Orientation of FHgBr in 50 kV/cm and 30 GW/cm²

Treat FHgBr as a rigid linear rotor with B = 1.128 GHz. A static field of 50 kV/cm acts on its dipole of 1.26 D, and a nonresonant laser of 30 GW/cm², polarized along that field, acts on its polarizability anisotropy of 5.9 Å³ (B3LYP/def2-TZVPPD). The coupling is 0.5034 GHz per D·kV/cm and 0.3163 GHz per Å³·GW/cm². In units of B, rounded, with constants dropped and nuclear spin ignored,

H = J² − 28.1 cos θ − 49.6 cos²θ,

where θ is the angle between axis and field. The angular momentum J has projection M = 3 on the field. Bound the lowest energy E in this sector, and its ⟨cos θ⟩. All claims are about this model, not about experiment.

Bounds, including derived ones and the tabulated min U and max U, are rounded outwards (lower ones down, upper ones up). Slacks come from the printed numbers.

Put c = cos θ and write the state's θ dependence as (1 − c²)^(3/2)f(c). Then H takes f to −(1 − c²)f″ + 8cf′ + (12 − 28.1c − 49.6c²)f. Dropping the derivatives gives E ≥ −65.70, from c = 1. The field-free state f = 1 has ⟨c⟩ = 0 and ⟨c²⟩ = 1/9, so E ≤ 6.49.

For f = exp(∫W dc) the local energy is

U = 12 − 28.1c − 49.6c² + 8cW − (1 − c²)(W′ + W²),

and Barta's inequalities put E between its least and greatest values on [−1, 1]. The least is concave in W, so finding a good polynomial W is a convex problem.

W = 3.5 gives U = −0.25 − 0.1c − 37.35c², with minima −37.5 at c = −1 and −37.7 at c = 1.

W = 3.8 + 2.8c gives U = −5.24 − 18.98c − 17.8c² + 21.28c³ + 7.84c⁴, with minima −17.50 at c = −1 and −18.08 at c = 0.72.

W = 4.6864 + 2.555c − 1.174c² gives U ≈ −12.5173 − 12.2083c − 0.167c² + 18.2066c³ − 5.8539c⁴ − 5.9991c⁵ + 1.3783c⁶, with minima −17.159 at c = −1, −17.161 at c = 0.66 and −17.161 at c = 1.

In the table, Ritz's upper bound uses a polynomial f of one degree more than W. Degree 25 gives E ≤ −17.01212360, which is 23.5 below the field-free state's energy. Slack is the distance from min U up to that bound, relative to 23.5. The moments are those of the dual optimum, an uncertified distribution on the lowest points of U.

degree of W | min U | slack | max U | Ritz | ⟨c⟩ | ⟨c²⟩ | time
0 | −38 | 89% | 0 | −2 | 0.000 | 1.000 | 30 ms
1 | −18.1 | 4.6% | −1 | −10.1 | 0.667 | 0.541 | 40 ms
2 | −17.17 | 0.67% | −8.8 | −14.1 | 0.700 | 0.522 | 70 ms
3 | −17.0217 | 0.041% | −13.9 | −16.07 | 0.706 | 0.520 | 100 ms
5 | −17.01223 | 0.00045% | −15.5 | −16.964 | 0.706 | 0.520 | 200 ms
7 | −17.01212439 | 3.4×10⁻⁶% | −12.1 | −17.01120 | 0.706 | 0.520 | 500 ms

The state of degree 25 has ⟨c⟩ = 0.706 and ⟨c²⟩ = 0.520. Altogether −17.01212439 ≤ E ≤ −17.01212360, or about −19.19 GHz for FHgBr. Barta's lower bound is closer than Ritz's upper one at degree 1, 2, 3, 5 and 7. The constant W = 28.1/8 would make U flat, and the bound exact, if the cos²θ coupling were W² ≈ 12.3 in place of 49.6.

E is concave in the coupling x = 28.1 of cos θ, with slope −⟨cos θ⟩. Lower bounds on either side (each from its own W), with the Ritz bound at x (rounded up), therefore enclose the slope. W of degree 0 gives E ≥ −38 at x = −1.9 and E ≥ −39 at 58.1, so (−38 + 17)/30 ≤ ⟨cos θ⟩ ≤ (−17 + 39)/30, or −0.7 ≤ ⟨cos θ⟩ ≤ 0.8. W of degree 1 gives E ≥ −1.7 at x = −1.9 and E ≥ −39 at 58.1, so (−1.7 + 17)/30 ≤ ⟨cos θ⟩ ≤ (−17 + 39)/30, or 0.51 ≤ ⟨cos θ⟩ ≤ 0.74. W of degree 7 gives E ≥ −16.9909451 at x = 28.07 and E ≥ −17.0333058 at 28.13, so (−16.9909451 + 17.0121236)/0.03 ≤ ⟨cos θ⟩ ≤ (−17.0121236 + 17.0333058)/0.03, or 0.70595 ≤ ⟨cos θ⟩ ≤ 0.70608. The mean dipole of FHgBr along the field is between 0.88949 and 0.88967 D.

Gaps and ratios use the printed bounds unless stated. Intermediate decimals and uncertified values are each rounded from full precision. The final lower bound is the table's at degree 7.